Testing eleven moments of five fermion modes

The c are fermion operators, and n = c†c. Does any state have these means?
  (a) ⟨n₁⟩ = 0.15, ⟨n₃⟩ = 0.95, ⟨n₅⟩ = 0.4, ⟨n₁n₃⟩ = 0.05, ⟨n₁n₄⟩ = 0, ⟨n₂n₃⟩ = 0.1, ⟨n₁c†₃c₄⟩ = −0.1, ⟨n₅c†₁c₃⟩ = 0.1, ⟨n₅c†₁c₄⟩ = −0.1, ⟨n₅c†₂c₃⟩ = 0, ⟨c†₁c†₂c₄c₃⟩ = −0.2
  (b) ⟨n₁⟩ = 0.7, ⟨n₃⟩ = 0.26, ⟨n₅⟩ = 0.62, ⟨n₁n₃⟩ = 0.08, ⟨n₁n₄⟩ = 0.4, ⟨n₂n₃⟩ = 0.08, ⟨n₁c†₃c₄⟩ = 0.28, ⟨n₅c†₁c₃⟩ = 0.1, ⟨n₅c†₁c₄⟩ = −0.08, ⟨n₅c†₂c₃⟩ = 0.24, ⟨c†₁c†₂c₄c₃⟩ = 0.16
  (c) ⟨n₁⟩ = 0.92, ⟨n₃⟩ = 0.24, ⟨n₅⟩ = 0.84, ⟨n₁n₃⟩ = 0.2, ⟨n₁n₄⟩ = 0.52, ⟨n₂n₃⟩ = 0, ⟨n₁c†₃c₄⟩ = 0.12, ⟨n₅c†₁c₃⟩ = −0.12, ⟨n₅c†₁c₄⟩ = −0.08, ⟨n₅c†₂c₃⟩ = 0.08, ⟨c†₁c†₂c₄c₃⟩ = −0.12
  (d) ⟨n₁⟩ = 0.2, ⟨n₃⟩ = 0.46, ⟨n₅⟩ = 0.74, ⟨n₁n₃⟩ = 0.02, ⟨n₁n₄⟩ = 0.08, ⟨n₂n₃⟩ = 0.44, ⟨n₁c†₃c₄⟩ = −0.04, ⟨n₅c†₁c₃⟩ = −0.32, ⟨n₅c†₁c₄⟩ = −0.16, ⟨n₅c†₂c₃⟩ = −0.04, ⟨c†₁c†₂c₄c₃⟩ = 0.04

(a) For A = x₁·c†₂c₃ + x₂·c†₃c₁ + x₃·c†₄c₁ + x₄·n₅ with real x, every state has ⟨A†A⟩ = xᵀMx ≥ 0 (the G condition). Here Mᵢⱼ is the real part of ⟨Oᵢ†Oⱼ⟩, for the operators O in A. The given means are real, so the adjoint of each operator has the same mean:
  M₁₁ = ⟨n₃⟩ − ⟨n₂n₃⟩; M₁₂ = 0; M₁₃ = −⟨c†₁c†₂c₄c₃⟩; M₁₄ = ⟨n₅c†₂c₃⟩
  M₂₂ = ⟨n₁⟩ − ⟨n₁n₃⟩; M₂₃ = −⟨n₁c†₃c₄⟩; M₂₄ = ⟨n₅c†₁c₃⟩
  M₃₃ = ⟨n₁⟩ − ⟨n₁n₄⟩; M₃₄ = ⟨n₅c†₁c₄⟩
  M₄₄ = ⟨n₅⟩
With the given numbers, M = [[0.85, 0, 0.2, 0], [0, 0.1, 0.1, 0.1], [0.2, 0.1, 0.15, −0.1], [0, 0.1, −0.1, 0.4]]. No principal 2 × 2 minor is negative. Completing squares,
  20xᵀMx = (1/17)(17x₁ + 4x₃)² + 2(x₂ + x₃ + x₄)² + (1/17)(x₃ − 68x₄)² − 266x₄².

The squared forms are independent, so a negative coefficient makes xᵀMx negative for some x, and no state has these means. For example, A = −n₅ + 2c†₃c₁ − c†₄c₁ demands 5⟨n₁⟩ + ⟨n₅⟩ − 4⟨n₁n₃⟩ − ⟨n₁n₄⟩ + 4⟨n₁c†₃c₄⟩ − 4⟨n₅c†₁c₃⟩ + 2⟨n₅c†₁c₄⟩ ≥ 0, but 5·0.15 + 0.4 − 4·0.05 + 4·(−0.1) − 4·0.1 + 2·(−0.1) = −0.05.

(b) With the given numbers, M = [[0.18, 0, −0.16, 0.24], [0, 0.62, −0.28, 0.1], [−0.16, −0.28, 0.3, −0.08], [0.24, 0.1, −0.08, 0.62]]. Completing squares,
  50xᵀMx = (1/9)(9x₁ − 8x₃ + 12x₄)² + (5/27)(3x₂ + 4x₃ + 9x₄)² + (1/594)(132x₂ − 73x₃)² − (89/22)x₃².

No state has these means: A = −n₅ + 2c†₂c₃ + c†₃c₁ + 2c†₄c₁ demands 5⟨n₁⟩ + 4⟨n₃⟩ + ⟨n₅⟩ − ⟨n₁n₃⟩ − 4⟨n₁n₄⟩ − 4⟨n₂n₃⟩ − 4⟨n₁c†₃c₄⟩ − 2⟨n₅c†₁c₃⟩ − 4⟨n₅c†₁c₄⟩ − 4⟨n₅c†₂c₃⟩ − 8⟨c†₁c†₂c₄c₃⟩ ≥ 0, but 5·0.7 + 4·0.26 + 0.62 − 0.08 − 4·0.4 − 4·0.08 − 4·0.28 − 2·0.1 − 4·(−0.08) − 4·0.24 − 8·0.16 = −0.08.

(c) With the given numbers, M = [[0.24, 0, 0.12, 0.08], [0, 0.72, −0.12, −0.12], [0.12, −0.12, 0.4, −0.08], [0.08, −0.12, −0.08, 0.84]]. Completing squares,
  25xᵀMx = (1/6)(6x₁ + 3x₃ + 2x₄)² + (1/2)(6x₂ − x₃ − x₄)² + (1/32)(16x₃ − 7x₄)² + (1757/96)x₄².

No square has a negative coefficient, which proves nothing by itself. But the means are those of 3|11001⟩ + 2|10110⟩ + |10101⟩ + 3|10011⟩ + |01011⟩ − |00111⟩ (created in the order of the modes), of squared norm 25.

(d) With the given numbers, M = [[0.02, 0, −0.04, −0.04], [0, 0.18, 0.04, −0.32], [−0.04, 0.04, 0.12, −0.16], [−0.04, −0.32, −0.16, 0.74]]. Completing squares,
  50xᵀMx = (x₁ − 2x₃ − 2x₄)² + 2(x₂ + x₃ − 6x₄)² + (1/7)(7x₂ − 4x₄)² − (289/7)x₄².

No state has these means: A = n₅ + 2c†₂c₃ + c†₃c₁ + c†₄c₁ demands 2⟨n₁⟩ + 4⟨n₃⟩ + ⟨n₅⟩ − ⟨n₁n₃⟩ − ⟨n₁n₄⟩ − 4⟨n₂n₃⟩ − 2⟨n₁c†₃c₄⟩ + 2⟨n₅c†₁c₃⟩ + 2⟨n₅c†₁c₄⟩ + 4⟨n₅c†₂c₃⟩ − 4⟨c†₁c†₂c₄c₃⟩ ≥ 0, but 2·0.2 + 4·0.46 + 0.74 − 0.02 − 0.08 − 4·0.44 − 2·(−0.04) + 2·(−0.32) + 2·(−0.16) + 4·(−0.04) − 4·0.04 = −0.08.